Weighted clusters for the transverse-field Ising ferromagnet on the line graph of the PtS net, J = (−1, −1, −1, −1, −1), h = 2.5

Spins 1/2 with Pauli matrices X, Y, Z sit on the infinite line graph of the PtS net (a site on each of its bonds, with two sites joined if those bonds meet). Its 3D cell has eight sites (A1 to A8), and A4(0,1,0) is A4 shifted by (0,1,0) cells. Each cell's 24 bonds form five symmetry classes:
class 1, J₁ = −1: A1–A2, A3–A4, A5–A8, A6–A7 (making dimers)
class 2, J₂ = −1: A1–A4(0,1,0), A2–A3(0,1,0), A5–A6, A7–A8 (making dimers)
class 3, J₃ = −1: A1–A3(0,1,0), A2–A4(0,1,0), A5–A7, A6–A8 (making dimers)
class 4, J₄ = −1: A1–A6(1,0,1), A1–A8(0,0,1), A2–A5, A2–A7(1,0,0), A3–A6(1,0,1), A3–A8(0,0,1), A4–A5, A4–A7(1,0,0) (making squares)
class 5, J₅ = −1: A1–A3, A2–A4, A5–A7(1,0,0), A6–A8(−1,0,0) (making dimers)
H = Σ J ZᵢZⱼ − h Σ Xᵢ counts each bond once, with h = 2.5. Bound the ground-state energy per site, e.

Bounds are rounded outwards (lower ones down, upper ones up). Gaps and percentages come from the printed numbers.

Let z₁, z₂, z₃, z₄, z₅ be the means of ⟨ZZ⟩ over each class and x that of ⟨X⟩ over the sites. Then e = −0.5 z₁ − 0.5 z₂ − 0.5 z₃ − z₄ − 0.5 z₅ − 2.5 x. A site's X term anticommutes with its half of its bonds, of norm 3. Their squares add, so e ≥ −√(2.5² + 3²) ≥ −3.9052.

Any state bounds e from above. These repeat a unit along the given cell vectors, perhaps with commuting or disjoint gates on top, so that interval arithmetic can evaluate them on the infinite lattice.
optimized unit | repeated by | e ≤
eight unentangled spins | (1,0,0) (0,1,0) (0,0,1) | −3.5208
eight spins with 24 commuting gates exp(−iθSᶻSᶻ), one a bond, in local axes | (1,0,0) (0,1,0) (0,0,1) | −3.5255
one 16-site cluster | (1,1,0) (1,−1,0) (0,0,1) | −3.5240
one 16-site cluster joined by three 4-site gates | (1,1,0) (1,0,−1) (1,−1,0) | −3.5257

For Anderson's cluster bound, spread one cell's total couplings, −4 for z₁, −4 for z₂, −4 for z₃, −8 for z₄, −4 for z₅ and −20 for x, over the matching terms in a cluster, to make an operator W. Averaged over its symmetry copies, ⟨W⟩ = 8e in the ground state, so e ≥ λ/8 for its lowest eigenvalue λ. The weights can be tuned, and other terms added with weights that cancel over equivalent places, since neither changes that average. These are five of 37 clusters tried with tuned weights, each the best trade-off of bound and simplicity in its size range, except II, picked as a weaker contrast:
I, A1 with its six neighbours: A1, A2, A3(0,1,0), A4(0,1,0), A3, A8(0,0,1), A6(1,0,1)
II, a triangle with four of its ten neighbours: A1, A3, A8(0,0,1), A2, A4, A2(0,−1,0), A4(0,1,0)
III, a class-3 bond with six of its eight neighbours: A1, A3(0,1,0), A2, A4(0,1,0), A8(0,0,1), A6(1,0,1), A8(0,1,1), A6(1,1,1)
IV, a class-1 bond with its eight neighbours: A1, A2, A3(0,1,0), A4(0,1,0), A3, A4, A5, A7(1,0,0), A8(0,0,1), A6(1,0,1)
V, a square with its eight neighbours: A1, A2, A4, A3, A5, A7(1,0,0), A8(0,0,1), A6(1,0,1), A1(0,−1,0), A2(0,−1,0), A3(0,1,0), A4(0,1,0)

The table has certified lower bounds on e, with the number of free weights in brackets. The gap is from a row's best bound to the best trial state's energy, relative to that energy's magnitude, 3.5257.
cluster | sites | bonds by class | equal weights | tuned weights | added pair terms | added three-site terms | gap | seconds
I | 7 | 2+2+2+4+2 | −3.5719 | −3.5363 (10) | −3.5351 (20) | −3.5350 (53) | 0.26% | 0.7
II | 7 | 2+2+2+2+2 | −3.6037 | −3.5477 (4) | −3.5472 (6) | −3.5469 (13) | 0.60% | 0.3
III | 8 | 2+2+2+4+2 | −3.6086 | −3.5390 (3) | −3.5379 (5) | −3.5377 (12) | 0.34% | 0.5
IV | 10 | 3+2+2+8+4 | −3.6027 | −3.5295 (7) | −3.5277 (18) | −3.5274 (79) | 0.048% | 5
V | 12 | 4+4+4+8+4 | −3.5754 | −3.5280 (4) | −3.5267 (8) | not run | 0.028% | 2
On V, tuned weights close 95% of the gap from −3.5754 and added pair terms 2.6%.

Number the sites of I from 1 to 7. Each row's terms share its weight evenly.
for | terms | equal weight | mean in a ground state of that W | tuned weight
z₁ | 1–2 | −2 | 0.818 | −3.8
z₁ | 3–4 | −2 | 0.761 | −0.2
z₂ | 1–4 | −2 | 0.818 | −3.8
z₂ | 2–3 | −2 | 0.761 | −0.2
z₃ | 1–3 | −2 | 0.818 | −3.8
z₃ | 2–4 | −2 | 0.761 | −0.2
z₄ | 1–6, 1–7 | −4 | 0.818 | −7.5
z₄ | 5–6, 5–7 | −4 | 0.761 | −0.5
z₅ | 1–5 | −2 | 0.818 | −3.8
z₅ | 6–7 | −2 | 0.761 | −0.2
x | 1 | −20/7 | 0.314 | −9.7
x | 2 | −20/7 | 0.510 | −1.7
x | 3 | −20/7 | 0.510 | −1.7
x | 4 | −20/7 | 0.510 | −1.7
x | 5 | −20/7 | 0.510 | −1.8
x | 6, 7 | −40/7 | 0.510 | −3.4
Equal weights let x be 0.314 on site 1 but 0.510 on the equivalent site 6. Tuning gives these two terms the weights −9.7 and −1.7, and both means become 0.448 in a mixture of the tuned W's lowest states. With these rounded weights, interval Cholesky factorization proves W ≥ −28.2907, so e ≥ −3.5364. The table's −3.5363 comes from a separate certificate, with the weights tuned to seven decimals.

The best lower bound is the table's entry for V with added pair terms, whose certificate isn't printed. So −3.5267 ≤ e ≤ −3.5257. Quantum Monte Carlo on 1152 sites at temperature 1/10 gives an uncertified −3.5270 ± 0.0008, which is 0.0003 below the lower bound, but within its error of it.

Retuning cluster IV, without added terms, at other values of h gives these bounds, beside some of its uncertified means:
h | e ≥ | x
1 | −3.0836 | 0.17
1.5 | −3.1885 | 0.25
2 | −3.3365 | 0.34
3 | −3.7717 | 0.54
3.5 | −4.0695 | 0.65
4.5 | −4.8298 | 0.85
Used as a trial state at another h, the original ground state has energy e + (−x)(h − 2.5), which can't be below that row's bound. Since e ≤ −3.5257, h = 3 gives x ≤ (−3.7717 + 3.5257)/(−0.5) ≤ 0.492 and h = 2 gives x ≥ (−3.3365 + 3.5257)/0.5 ≥ 0.378.